H at 0.5 bohr from a dielectric: a lower bound from the local energy, built term by term

An electron is kept in z > 0 by a hard wall, and is at distance b from a nucleus B of charge 1, fixed on the z axis at z = 0.5. Its distance from B's mirror image A is a. The medium behind the wall gives each charge an image of −0.5 times that charge. E is the ground-state energy. In atomic units, without the constant Coulomb energy between A and B,
  H = −∇²/2 + V, with V = 1/(2a) − 1/b − 1/(8z).
A large variational calculation gives E ≈ −0.101081 (computed), and the continuum starts at −0.0078125. The task is to prove a lower bound without a basis set.

The configurations are 0 ≤ a − b ≤ 1 ≤ a + b. Let c = (a² + b² − 1)/(2ab), the cosine of the angle between the directions to A and B. Also z = (a² − b²)/2. The lowest state is unique and has no nodes, so it is a function of a and b. With Δ = ∇²,
  |∇a|² = 1, |∇b|² = 1, ∇a·∇b = c, Δa = 2/a, Δb = 2/b.

The local energy of φ = exp(−S) is
  W = Hφ/φ = V + ΔS/2 − |∇S|²/2.
For any state ψ of this form, integration by parts gives ⟨ψ|H − W|ψ⟩ = ∫|∇ψ − ψ∇φ/φ|²/2 ≥ 0, so E ≥ inf W (Barta's inequality). Here S must be finite inside the region. It may have cusps, but no kink across a surface, which would add a delta function to W. W is concave in the coefficients of S, so optimizing them is a convex problem with one constraint for each configuration, and only a few constraints are active. Adding a multiple of f to S changes W at the rate Δf/2 − ∇S·∇f. It can raise the best bound by at most its coefficient times the sum of these rates, weighted by the active constraints' Lagrange multipliers. Limits are for ε → 0⁺. Where W diverges, the constraint is that its leading coefficient is not negative, and the rates are those of that coefficient. The rates use the printed coefficients. Multipliers and optimized values are only computed. The multipliers add up to 1, apart from those where W diverges, and negligible ones are left out. “Proved” means that W ≥ the bound, with its denominators cleared, was verified rigorously for all configurations by Bernstein subdivision. Proved bounds are rounded down, and the gaps and their percentages come from the bounds and E as printed.

Start with S = αb + βa + γ ln(a² − b²), for which
  W = (2β + 1)/(2a) + (α − 1)/b − 1/(8z) − 2γa²/(a² − b²)² − 2γb²/(a² − b²)² + 4γabc/(a² − b²)² − (β + 2γa/(a² − b²))²/2 − (α − 2γb/(a² − b²))²/2 − c(α − 2γb/(a² − b²))(β + 2γa/(a² − b²)).
With γ = −0.2, β = −0.2 and α = 1.08, E ≥ −0.44 is proved, which leaves a gap of 0.34 to the computed E.
At the optimum, the active constraints are:
  (1) a = 1/ε + 0.5 + 0.6ε, b = 1/ε + 0.5 − 0.6ε (far away): W → −α²/2 − αβ − β²/2 − 25γ²/72 − 25γ/72 − 5/48, multiplier 0.78
  (2) a = 0.8, b = 0.2 (between A and B): multiplier 0.22
Constraint (2) lies on a = 0.5 + 0.5ℓ, b = 0.5 − 0.5ℓ for some ℓ, where
  W = −γ(1 + ℓ)²/(2ℓ²) − γ(1 − ℓ²)/ℓ² − γ(1 − ℓ)²/(2ℓ²) − 1/(4ℓ) + (2β + 1)/(1 + ℓ) + 2(α − 1)/(1 − ℓ) − (γ(1 + ℓ)/ℓ + γ(1 − ℓ)/ℓ − α + β)²/2.

Each new term comes from a scan of simple ones, with constants sized from the variational wave function. Every candidate in turn is added, with all the coefficients roughly optimized, and one is picked by how much of the gap it closes, with a penalty for a long Δf. The other candidates shown are sampled afterwards, favouring those that gain, but leaving out any that beat it or nearly tie. Pairs of the candidates shown are tried too, though some may be skipped. A pair is kept only if it looks clearly better than those tried that include the term picked and have no tiny coefficient. The search also tries dropping a term that it added earlier, or changing any constant in it. These tries are reported only when they are adopted.

Round 1. About 70 candidates are tried for a term δf, including these:
  f = (a − b)⁶, Δf = 12(a − b)⁵/a − 12(a − b)⁵/b + 60(1 − c)(a − b)⁴.
  f = 1/a, Δf = 0.
  f = ln(1 + b), Δf = 2/(b(1 + b)) − 1/(1 + b)².
  f = ln(a + b), Δf = 2/(a(a + b)) + 2/(b(a + b)) − 2(1 + c)/(a + b)².
  f = (a − b)⁵, Δf = 10(a − b)⁴/a − 10(a − b)⁴/b + 40(1 − c)(a − b)³.
  f = (a − b)⁴, Δf = 8(a − b)³/a − 8(a − b)³/b + 24(1 − c)(a − b)².
With all the coefficients optimized again:
  f | rates at (1), (2) | weighted sum | best δ | bound
  (a − b)⁶ | 0, 7.8 | 1.7 | 0.015 | −0.41
  1/a | 0, −3.0 | −0.66 | −0.70 | −0.22
  ln(1 + b) | 0, 2.2 | 0.48 | 1.1 | −0.19
  ln(a + b) | 0, 6.3 | 1.4 | 0.56 | −0.13
  (a − b)⁵ | 0, 8.7 | 1.9 | 0.021 | −0.40
  (a − b)⁴ | 0, 8.8 | 1.9 | 0.032 | −0.39
Keep ln(a + b), so that S = αb + βa + γ ln(a² − b²) + δ ln(a + b).
With δ = 0.55, γ = −0.73, β = −0.06 and α = 0.45, E ≥ −0.136 is proved, which leaves a gap of 0.035.
At the optimum, the active constraints are:
  (1) a = 4.29, b = 4: multiplier 0.87
  (2) a = 1.8, b = 0.8 (on the axis): multiplier 0.13
  (3) a = 1 + ε, b = ε (at B): εW → α + δ − 1, multiplier 0.025
Constraint (2) lies on a = 1 + b, where
  W = (α − 1)/b + δ/(b(1 + 2b)) − 1/(4(1 + 2b)) + δ/((1 + 2b)(1 + b)) − 2γ(1 + b)²/(1 + 2b)² − 2δ/(1 + 2b)² + 4γb(1 + b)/(1 + 2b)² − 2γb²/(1 + 2b)² + (2β + 1)/(2(1 + b)) − (α + β + 2γ(1 + b)/(1 + 2b) + 2δ/(1 + 2b) − 2γb/(1 + 2b))²/2.

Round 2. About 70 candidates are tried for a term ηf, including these:
  f = b/(2 + a), Δf = 2/(b(2 + a)) − 2b/(a(2 + a)²) − 2c/(2 + a)² + 2b/(2 + a)³.
  f = ab/(3 + a + b), Δf = 2a/(b(3 + a + b)) + 2b/(a(3 + a + b)) + 2c/(3 + a + b) − 2a(2 + c)/(3 + a + b)² − 2b(2 + c)/(3 + a + b)² + 4ab(1 + c)/(3 + a + b)³.
  f = 1/(a + b), Δf = −2/(ab(a + b)³).
  f = ln(20 + a² − b²), Δf = −4/(20 + a² − b²)².
  f = b/a, Δf = 2/(ab) − 2c/a².
With all the coefficients optimized again:
  f | rates at (1), (2), (3) | weighted sum | best η | bound
  b/(2 + a) | −0.031, 0.19, 0.33 | 0.0060 | 0.34 | −0.134
  ab/(3 + a + b) | −0.043, 0.35, 0.25 | 0.014 | 1.3 | −0.129
  1/(a + b) | 0.0098, 0.035, −1 | −0.012 | no gain (meaning under about 1% of what is left to gain)
  ln(20 + a² − b²) | 0.042, −0.026, 0 | 0.033 | 0.85 | −0.114
  b/a | −0.033, 0.31, 1 | 0.037 | 0.28 | −0.128
Keep ln(20 + a² − b²), so that S = αb + βa + γ ln(a² − b²) + δ ln(a + b) + η ln(20 + a² − b²).
With η = 0.85, δ = 0.54, γ = −0.88, β = −0.08 and α = 0.467, E ≥ −0.1144 is proved, which leaves a gap of 0.013.
At the optimum, the active constraints are:
  (1) a = 3.6, b = 2.6 (on the axis): multiplier 0.693
  (2) a = 3.65, b = 3.35: multiplier 0.3
  (3) a = 0.75, b = 0.25 (between A and B): multiplier 0.007
  (4) a = 1 + ε, b = ε (at B): εW → α + δ − 1, multiplier 0.017

Round 3. About 60 candidates are tried for a term ζf, including these:
  f = b/(2 + a).
  f = ab/(100 + ab), Δf = −100(100 − 300a² − ab − 300b² + a³b + ab³)/(ab(100 + ab)³).
  f = ln(5 + b), Δf = 2/(b(5 + b)) − 1/(5 + b)².
  f = 1/(2 + a² − b²), Δf = 8/(2 + a² − b²)³.
  f = b²/(50 + b²), Δf = 6/(50 + b²) − 14b²/(50 + b²)² + 8b⁴/(50 + b²)³.
  f = ln(2 + a), Δf = 2/(a(2 + a)) − 1/(2 + a)².
  f = b/a.
With all the coefficients optimized again:
  f | rates at (1), (2), (3), (4) | weighted sum | best ζ | bound
  b/(2 + a) | −0.0042, −0.040, −0.026, 0.33 | −0.0095 | −1.0 | −0.1069
  ab/(100 + ab) | 0.0053, 0.0029, 0.0034, 0.01 | 0.0047 | 1.7 | −0.1098
  ln(5 + b) | −0.0031, −0.021, −0.015, 0.2 | −0.0052 | −0.47 | −0.1115
  1/(2 + a² − b²) | 0.017, −0.022, −1.0, 0 | −0.0018 | −0.26 | −0.1139
  b²/(50 + b²) | 0.012, −0.0070, 0.020, 0 | 0.0064 | 0.91 | −0.1112
  ln(2 + a) | −0.027, −0.0022, 1.9, 0 | −0.0061 | −0.28 | −0.1123
  b/a | 0.0033, −0.055, 0.028, 1 | 0.0030 | no gain
Keep b/(2 + a), so that S = αb + βa + γ ln(a² − b²) + δ ln(a + b) + η ln(20 + a² − b²) + ζb/(2 + a).
With ζ = −1, η = 1.17, δ = 0.74, γ = −0.91, β = −0.266 and α = 0.645, E ≥ −0.1072 is proved, which leaves a gap of 0.0061.
At the optimum, the active constraints are:
  (1) a = 5, b = 4 (on the axis): multiplier 0.57
  (2) a = 5.23, b = 5: multiplier 0.23
  (3) a = 2.1, b = 1.1 (on the axis): multiplier 0.13
  (4) a = 1.46, b = 1: multiplier 0.07

Round 4. About 60 candidates are tried for a term κf, including these:
  f = ab/(30 + a + b), Δf = 2a/(b(30 + a + b)) + 2b/(a(30 + a + b)) + 2c/(30 + a + b) − 2a(2 + c)/(30 + a + b)² − 2b(2 + c)/(30 + a + b)² + 4ab(1 + c)/(30 + a + b)³.
  f = ln(2 + a² − b²), Δf = −4/(2 + a² − b²)².
  f = (a − b)²/(0.2 + (a − b)²), Δf = 10(1 − 18a² + 36ab − 18b² + 5a⁴ − 20a³b + 30a²b² − 20ab³ + 5b⁴)/(ab(1 + 5a² − 10ab + 5b²)³).
  f = b(a − b)², Δf = 2a²/b − 12a − 4b²/a + 18b + 4ac − 8bc.
Two more from the sample are left out, because their weighted sums of rates are unreliable.
With all the coefficients optimized again:
  f | rates at (1), (2), (3), (4) | weighted sum | best κ | bound
  ab/(30 + a + b) | −0.012, −0.015, 0.077, 0.069 | 0.0046 | 0.075 | −0.1068
  ln(2 + a² − b²) | −0.082, 0.18, −0.15, 0.67 | 0.022 | 0.15 | −0.1057
  (a − b)²/(0.2 + (a − b)²) | −0.014, 0.20, −0.12, 0.22 | 0.038 | 0.044 | −0.1060
  b(a − b)² | −0.51, 0.46, −0.24, 1.1 | −0.14 | −0.014 | −0.1050
Keep b(a − b)², so that S = αb + βa + γ ln(a² − b²) + δ ln(a + b) + η ln(20 + a² − b²) + ζb/(2 + a) + κb(a − b)².
With κ = −0.014, ζ = −1, η = 1.41, δ = 0.77, γ = −0.94, β = −0.251 and α = 0.625, E ≥ −0.1052 is proved, which leaves a gap of 0.0041.
At the optimum, the active constraints are:
  (1) a = 5.79, b = 5: multiplier 0.519
  (2) a = 5.31, b = 5: multiplier 0.22
  (3) a = 2.2, b = 1.2 (on the axis): multiplier 0.2
  (4) a = 1.36, b = 1: multiplier 0.04
  (5) a = 5, b = 4 (on the axis): multiplier 0.02
  (6) a = 0.68, b = 0.32 (between A and B): multiplier 0.001

Round 5. About 55 candidates are tried for a term νf, including these:
  f = 1/(2 + a² − b²).
  f = 1/(a + b).
  f = ab/(100 + ab).
  f = b²/(50 + b²).
  f = (a − b)², Δf = 12 − 4a/b − 4b/a − 4c.
One more from the sample is left out, because its weighted sum of rates is unreliable.
With all the coefficients optimized again:
  f | rates at (1), (2), (3), (4), (5), (6) | weighted sum | best ν | bound
  1/(2 + a² − b²) | 0.0072, 0.000094, 0.040, −0.33, 0.0089, −1.7 | −0.0030 | −0.20 | −0.1048
  1/(a + b) | 0.0062, 0.0062, 0.027, −0.035, 0.0088, −4.6 | 0.0042 | 0.21 | −0.1048
  ab/(100 + ab) | −0.011, −0.0080, 0.024, 0.022, −0.0059, −0.0040 | −0.0019 | −0.46 | −0.1045
  b²/(50 + b²) | −0.018, −0.019, 0.045, 0.021, −0.0096, −0.011 | −0.0039 | −0.11 | −0.1047
  (a − b)² | −0.0077, 0.085, −0.76, 1.7, −0.1, 11 | −0.060 | −0.045 | −0.1031
Keep (a − b)², so that S = αb + βa + γ ln(a² − b²) + δ ln(a + b) + η ln(20 + a² − b²) + ζb/(2 + a) + κb(a − b)² + ν(a − b)².
With ν = −0.04, κ = −0.013, ζ = −1, η = 1.4, δ = 0.793, γ = −0.977, β = −0.158 and α = 0.5235, E ≥ −0.1033 is proved, which leaves a gap of 0.0022.
At the optimum, the active constraints are:
  (1) a = 4.77, b = 4: multiplier 0.777
  (2) a = 1.84, b = 1: multiplier 0.14
  (3) a = 4.18, b = 4: multiplier 0.08
  (4) a = 0.69, b = 0.31 (between A and B): multiplier 0.003

Round 6. About 50 candidates are tried for a term τf, including these:
  f = b/(20 + a), Δf = 2/(b(20 + a)) − 2b/(a(20 + a)²) − 2c/(20 + a)² + 2b/(20 + a)³.
  f = a/(a + b), Δf = 2/(a(a + b)) − 2(2 + c)/(a + b)² − 2a/(b(a + b)²) + 4a(1 + c)/(a + b)³.
  f = ln(50 + a² + b²), Δf = 4(151 + a² + b²)/(50 + a² + b²)².
  f = 1/a.
  f = ln(5 + a), Δf = 2/(a(5 + a)) − 1/(5 + a)².
  f = ln(2 + a² − b²).
The rates are left out, because not all their weighted sums are reliable.
With all the coefficients optimized again:
  f | best τ | bound
  b/(20 + a) | −1.3 | −0.10276
  a/(a + b) | 0.032 | −0.10301
  ln(50 + a² + b²) | −0.20 | −0.10253
  1/a | −0.020 | −0.10298
  ln(5 + a) | −0.36 | −0.10287
  ln(2 + a² − b²) | 0.018 | −0.10311
Keep ln(50 + a² + b²), so that S = αb + βa + γ ln(a² − b²) + δ ln(a + b) + η ln(20 + a² − b²) + ζb/(2 + a) + κb(a − b)² + ν(a − b)² + τ ln(50 + a² + b²).
With τ = −0.2, ν = −0.04, κ = −0.014, ζ = −1.2, η = 1.46, δ = 0.808, γ = −0.982, β = −0.165 and α = 0.579, E ≥ −0.1026 is proved, which leaves a gap of 0.0015.

In all, S = 0.579b − 0.165a − 0.982 ln(a² − b²) + 0.808 ln(a + b) + 1.46 ln(20 + a² − b²) − 1.2b/(2 + a) − 0.014b(a − b)² − 0.04(a − b)² − 0.2 ln(50 + a² + b²)
gives E ≥ −0.1026. The gap is 0.45% of the first one, and 1.6% of the binding energy. Optimized, all the terms give −0.10253, and leaving out one that was added earlier would give:
  without ln(a + b): −0.133
  without ln(20 + a² − b²): −0.1176
  without b/(2 + a): −0.1057
  without b(a − b)²: −0.1048
  without (a − b)²: −0.1043